Quantum bond vibrations in a C₁₆H₁₀⁻ skeleton with one four-membered ring, one five-membered ring, one six-membered ring and one eight-membered ring

In a Su–Schrieffer–Heeger model without Coulomb terms, 17 π electrons in all, each of spin ½, move on 16 carbon atoms, bonded along 1–2–3–4–5–6–7–8–9–10–11–12–13–14–4, 1–16–15–2, 5–9, 6–15. The one-electron matrix h has −t on each of the 19 bonds, and each t is the coordinate of its own untruncated oscillator, with the potential (t − 1)²/κ and the quantum ω. In units of an unstrained bond's hopping, κ = 1 and ω = 0.1. Enclose the ground energy E, counted from the free oscillators' zero-point energy.

Bounds are rounded outwards (lower ones down, upper ones up), and both terms of a bond's energy are rounded so as to lower it. The tables' gaps come from the printed numbers.

At t = 1, det(x + h) = x²(x² + x − 1)(x¹² − x¹¹ − 17x¹⁰ + 16x⁹ + 108x⁸ − 94x⁷ − 321x⁶ + 249x⁵ + 453x⁴ − 288x³ − 268x² + 106x + 50). The occupied Hückel levels are −2.553, −2.078, −1.795, −1.568, −1.188, −0.763, −0.618, 0, 0, the last singly, which before rounding give −21.127. A Lewis structure that doubles 1–16, 2–3, 4–14, 5–9, 6–15, 7–8, 10–11, at t = 2, gives E ≤ −7·3 = −21.

At any geometry the electrons' energy is at least −tr|X| + μ, with X = h − μ, and tr|X| ≤ tr(A + XA⁻¹X)/2 for every matrix A > 0. That is quadratic in the t's, so H lies above a set of softened harmonic oscillators. For μ = 0 and a diagonal A, each atom adds −A/2. A bond gains −ct², with c the mean of 1/A on its two atoms, and its ground energy is −c/(1 − κc) + (ω/2)(√(1 − κc) − 1).
A = 2.6, as in McClelland's bound, gives E ≥ −16·1.3 − 19(0.625 + 0.0108) = −32.8802. Better, take A = 2.4 on the ten atoms with two bonds and 2.8 on the six atoms with three bonds:
six bonds of type 2–2: c = 5/12, 1 − κc = 7/12, energy −0.7143 − 0.0119
eight bonds of type 2–3: c = 65/168, 1 − κc = 103/168, energy −0.6311 − 0.0109
five bonds of type 3–3: c = 5/14, 1 − κc = 9/14, energy −0.5556 − 0.01
So E ≥ −(10·2.4 + 6·2.8)/2 − 6·0.7262 − 8·0.642 − 5·0.5656 = −32.7212.

From above, relaxing the bonds to t = 1 + κp, with p the bond order, moves the levels to −3.90, −3.16, −2.85, −2.46, −1.87, −1.35, −1.22, −0.32, 0.20, at an elastic cost of 6.536. From the unrounded levels, that determinant gives E ≤ −27.539, and mixing in states with one phonon and one electron–hole pair gives E ≤ −27.626 (40 ms). The tables give upper minus lower bound relative to the upper bound's gain over Hückel, here 6.499. The choice A = |X|, with μ at the Fermi level, makes the inequality exact at one geometry, but here μ lies on the half-filled level, so |X| is singular. The first two rows are worked above, and the last bound is a separate certificate with a full matrix A.
A | E ≥ | gap
a number | −32.8802 | 81%
by number of bonds | −32.7212 | 78%
optimized (0.3 s) | −28.266 | 9.8%

The optimized A leaves frequencies of 0.08 to 0.81 times ω. Against the determinant it loses 0.727, 41% of that in the potential's minimum and 59% in zero-point energy, while the phonon admixture gains 0.087. Uncertified:
bonds | relaxed t | mean t in the lower bound
1–2 | 1.13 | 1.23
1–16 | 1.95 | 1.83
2–3 | 1.69 | 1.70
2–15 | 1.60 | 1.48
3–4 | 1.59 | 1.55
4–5 | 1.55 | 1.48
4–14 | 1.40 | 1.50
5–6 | 1.51 | 1.51
5–9 | 1.42 | 1.49
6–7 | 1.43 | 1.46
6–15 | 1.64 | 1.59
7–8 | 1.79 | 1.75
8–9 | 1.48 | 1.50
9–10 | 1.61 | 1.51
10–11 | 1.57 | 1.66
11–12 | 1.70 | 1.58
12–13 | 1.49 | 1.59
13–14 | 1.78 | 1.66
15–16 | 1.15 | 1.28

one change | range of relaxed t | E ≥, optimized A | E ≤ | gap
ω = 0.03 | as above | −27.967 | −27.566 | 6.2%
ω = 0.3 | as above | −29.062 | −27.773 | 19%
ω = 0.5 | as above | −29.770 | −27.895 | 28%
ω = 1 | as above | −31.333 | −28.136 | 46%
κ = 0.1 | 1.02 to 1.09 | −21.918 | −21.769 | 23%
κ = 0.2 | 1.04 to 1.18 | −22.635 | −22.412 | 17%
κ = 0.3 | 1.06 to 1.27 | −23.341 | −23.058 | 15%
κ = 1.2 | 1.14 to 2.15 | −29.695 | −28.946 | 9.6%
κ = 1.5 | 1.16 to 2.45 | −31.860 | −30.935 | 9.4%